Bounds on ground-state correlations in the Hubbard model on a branched chain with three sites per cell at n = 1

Spin-½ electrons move on an infinite one-dimensional lattice with sites A, B and C in each cell. Each cell's bonds, with the far end's cell offset in brackets, are of two types:
  α: A–C, B–C
  β: C–C(1)
Coordination numbers are 1 for A and B, and 4 for C.

  H = −Σ_bonds t T_ij + Σ_sites (U/2) q_i²,

with T_ij = Σ_σ (c†_iσ c_jσ + h.c.) and q_i = n_i − 1. Here t = 1 and U = 10. There is n = 1 electron per site, and e is the ground-state energy per site. What can be proved about ⟨q(C0)²⟩ and ⟨T(C0,C1)⟩ and about other local means, in any ground state averaged over the translations and point symmetries of H? Sites are named by position, so B1 is site B of cell 1.

Bounds and proved ranges are rounded outwards (lower ends down, upper ends up), and a tiny safety margin can shift even round values. Percentages and ratios come from the printed numbers.

Averaging also over spin rotations and the particle–hole symmetry changes none of the means bounded here. The state's expectation values (moments) have the given density, and obey four more kinds of constraint. Minimizing and maximizing a mean over all symmetric moments that do so is a semidefinite program, whose dual certifies the range.

Positivity: ⟨O†O⟩ ≥ 0 for every O on one bond, and for all linear combinations of the following. Operators are taken from windows: those of radius 0 to 3, counted in bonds, around the sites C0 C1 hold 2, 8, 14 and 20 sites. The largest supplies c_i; b_i. That of radius 2 supplies S_i; {n_i, n_i²}; c_i c_i; c†_i c_j; c_i c_j; q_i c_j; S_i c_j; c†_i c_j c_j; S_i S_j. Here a pair i, j is a bond; b_iσ = (2n_i,−σ − 1)c_iσ; S is the spin. Adjoints and all spin components are included. Positivity is also imposed for all O on the sites A0 B0 C0 C1. These involve 834 moments and give e ≥ −0.25054.

Energy: a ground state lies below every trial state. Uncorrelated sites, filled at random so as to minimize just the on-site terms, have energy 0. A Hartree–Fock state in a doubled cell (local spins up to 0.49, hardly any net spin) gives e ≤ −0.19604. Matrix-product states of bond dimension 16, 40 and 100 give e ≤ −0.24131, −0.24175 and −0.24185. So the moments' energy is held below −0.24185.

Stationarity: ⟨[H, O]⟩ = 0 for every number-conserving O. A search among O of low degree gave 24 independent equations with no new moments, raising the bound to −0.24983. Examples follow. We write P_ij = c†_i↑ c†_i↓ c_j↓ c_j↑ + h.c., X_ij = Σ_σ (c†_iσ c_jσ + h.c.)(n_i,−σ − ½), Y_ij = Σ_σ (c†_iσ c_jσ + h.c.)(n_i,−σ − n_j,−σ)², S_ij = ½ c†_i σ c_j + h.c. (σ being the Pauli matrices) and R_kij = c†_k↑ c†_k↓ (c_i↓ c_j↑ + c_j↓ c_i↑) + h.c.
O = Σ_σ (n_i,−σ − ½) c†_iσ c_jσ − h.c., with i = C2, j = C1, gives after merging equivalent terms
  −1 + 2⟨q(C1)²⟩ + 2⟨X(C2,A1)⟩ − ⟨q(C1) q(C2)⟩ + 4⟨S(C1)·S(C2)⟩ + 2⟨P(C1,C2)⟩ + 5⟨Y(C1,C2)⟩ + ⟨X(C0,C2)⟩ − ⟨q(C2) T(C1,A2)⟩ + 4⟨S(C2)·S(C1,A2)⟩ + 2⟨R(C2,C1,A2)⟩ − 0.5⟨q(C2) T(C1,C3)⟩ + 2⟨S(C2)·S(C1,C3)⟩ + ⟨R(C2,C1,C3)⟩ = 0.
From the best trial state's unrounded means these terms are about −1.000, 0.162, 0.047, 0.015, −0.733, 0.029, 1.528, 0.011, 0.038, −0.154, 0.076, 0.013, −0.058 and 0.026, which cancel to three decimals. Without stationarity, the moments found at the lowest and highest ⟨q(C0)²⟩ make it −0.58 and 0.53.
O = Σ_σ (n_i,−σ − ½) c†_iσ c_jσ − h.c., with i = C0, j = A0, gives after merging equivalent terms
  −1 + 2⟨q(C0)²⟩ − ⟨q(A0) q(C0)⟩ + 4⟨S(A0)·S(C0)⟩ + 2⟨P(A0,C0)⟩ + 5⟨Y(A0,C0)⟩ − 0.5⟨q(C0) T(A0,B0)⟩ + 2⟨S(C0)·S(A0,B0)⟩ + ⟨R(C0,A0,B0)⟩ − ⟨q(C0) T(A0,C1)⟩ + 4⟨S(C0)·S(A0,C1)⟩ + 2⟨R(C0,A0,C1)⟩ = 0.
From the best trial state's unrounded means these terms are about −1.00, 0.16, 0.02, −1.69, 0.05, 2.51, 0.02, −0.09, 0.05, 0.04, −0.15 and 0.08, which cancel to two decimals. Without stationarity, the moments found at the lowest and highest ⟨q(C0)²⟩ make it −0.47 and 0.36.
O = Σ_σ (n_i,−σ − ½) c†_iσ c_jσ − h.c., with i = A0, j = C0, gives after merging equivalent terms
  −1 + 2⟨q(A0)²⟩ + ⟨X(A0,B0)⟩ − ⟨q(A0) q(C0)⟩ + 4⟨S(A0)·S(C0)⟩ + 2⟨P(A0,C0)⟩ + 5⟨Y(A0,C0)⟩ + 2⟨X(A0,C1)⟩ = 0.
From the best trial state's unrounded means these terms are about −1.000, 0.053, 0.026, 0.024, −1.687, 0.049, 2.513 and 0.022, which cancel to three decimals. Without stationarity, the moments found at the lowest and highest ⟨q(C0)²⟩ make it −0.42 and 0.34.

Stability: the state is a ground state of H − μN for some chemical potential μ, so ⟨O†[H − μN, O]⟩ ≥ 0. This is imposed for linear combinations of one-site operators from the window of radius 2. Particle–hole symmetry allows μ = 0, so they may add or remove particles. For Hermitian O it is the sum rule ⟨[O, [H, O]]⟩ ≥ 0:
  O = q(C0) gives 2⟨T(A0,C0)⟩ + 2⟨T(C0,C1)⟩ ≥ 0.

The table has the proved ranges as constraints are added, and then as some are weakened again.
constraints | ⟨q(C0)²⟩ | ⟨T(C0,C1)⟩ | seconds
single bonds and energy | 0.0043 to 0.4536 | −0.275 to 1.992 | <0.1
positivity and energy | 0.0562 to 0.1208 | 0.237 to 0.575 | 4
+ stationarity | 0.0762 to 0.0977 | 0.287 to 0.505 | 3
+ stability | 0.0762 to 0.0977 | 0.287 to 0.505 | 4
all four, with the mean-field ceiling −0.19604 | 0.0552 to 0.1408 | 0.052 to 0.655 | 4
no energy ceiling | 0.0000 to 0.1735 | −0.001 to 0.769 | 3
no energy ceiling and no stability | 0.0000 to 1.0000 | −1.038 to 1.038 | 3
For ⟨q(C0)²⟩, stationarity narrows the range by 67%. With no ceiling it is 8.1 times as wide, and there stability cuts 83% of the range. For ⟨T(C0,C1)⟩, stationarity narrows the range by 36%. With no ceiling it is 3.5 times as wide, and there stability cuts 63% of the range.

With all constraints, the proved ranges are these, beside uncertified values.
mean | bonds apart | proved range | best trial state | mean field
⟨q(C0)²⟩ | 0 | 0.0762 to 0.0977 | 0.0810 | 0.0741
⟨q(A0)²⟩ | 0 | 0.0225 to 0.0293 | 0.0265 | 0.0194
⟨T(C0,C1)⟩ | 1 | 0.287 to 0.505 | 0.346 | 0.376
⟨T(A0,C0)⟩ | 1 | 0.449 to 0.552 | 0.525 | 0.388
⟨S(C0)·S(C1)⟩ | 1 | −0.329 to −0.081 | −0.183 | −0.226
⟨S(A0)·S(C0)⟩ | 1 | −0.456 to −0.326 | −0.422 | −0.240
⟨S(A0)·S(C1)⟩ | 2 | 0.039 to 0.224 | 0.163 | 0.226
⟨S(C0)·S(C2)⟩ | 2 | −0.187 to 0.250 | 0.073 | 0.213
⟨S(A0)·S(B0)⟩ | 2 | 0.069 to 0.239 | 0.237 | 0.240
⟨q(A0) q(C0)⟩ | 1 | −0.0260 to −0.0203 | −0.0243 | −0.0188
⟨q(C0) q(C1)⟩ | 1 | −0.030 to −0.007 | −0.015 | −0.018
⟨q(A0) q(C1)⟩ | 2 | −0.0034 to 0.0023 | −0.0006 | −0.0002
⟨q(C0) q(C2)⟩ | 2 | −0.017 to 0.016 | −0.0004 | −0.0002
⟨q(A0) q(B0)⟩ | 2 | −0.0030 to 0.0015 | −0.0008 | −0.0002
⟨P(C0,C1)⟩ | 1 | 0.008 to 0.027 | 0.015 | 0.018
⟨P(A0,C0)⟩ | 1 | 0.0203 to 0.0259 | 0.0243 | 0.0188

The sign of the spin correlation is antiferromagnetic for ⟨S(C0)·S(C1)⟩ and ⟨S(A0)·S(C0)⟩, and ferromagnetic for ⟨S(A0)·S(C1)⟩ and ⟨S(A0)·S(B0)⟩, and left open for ⟨S(C0)·S(C2)⟩. The ranges prove, for instance, ⟨q(C0)²⟩ > ⟨q(A0)²⟩. They exclude the mean-field value of 8 of these means. The energy itself is known to 3.3% of the 0.24185 gained over the uncorrelated sites: −0.24983 ≤ e ≤ −0.24185.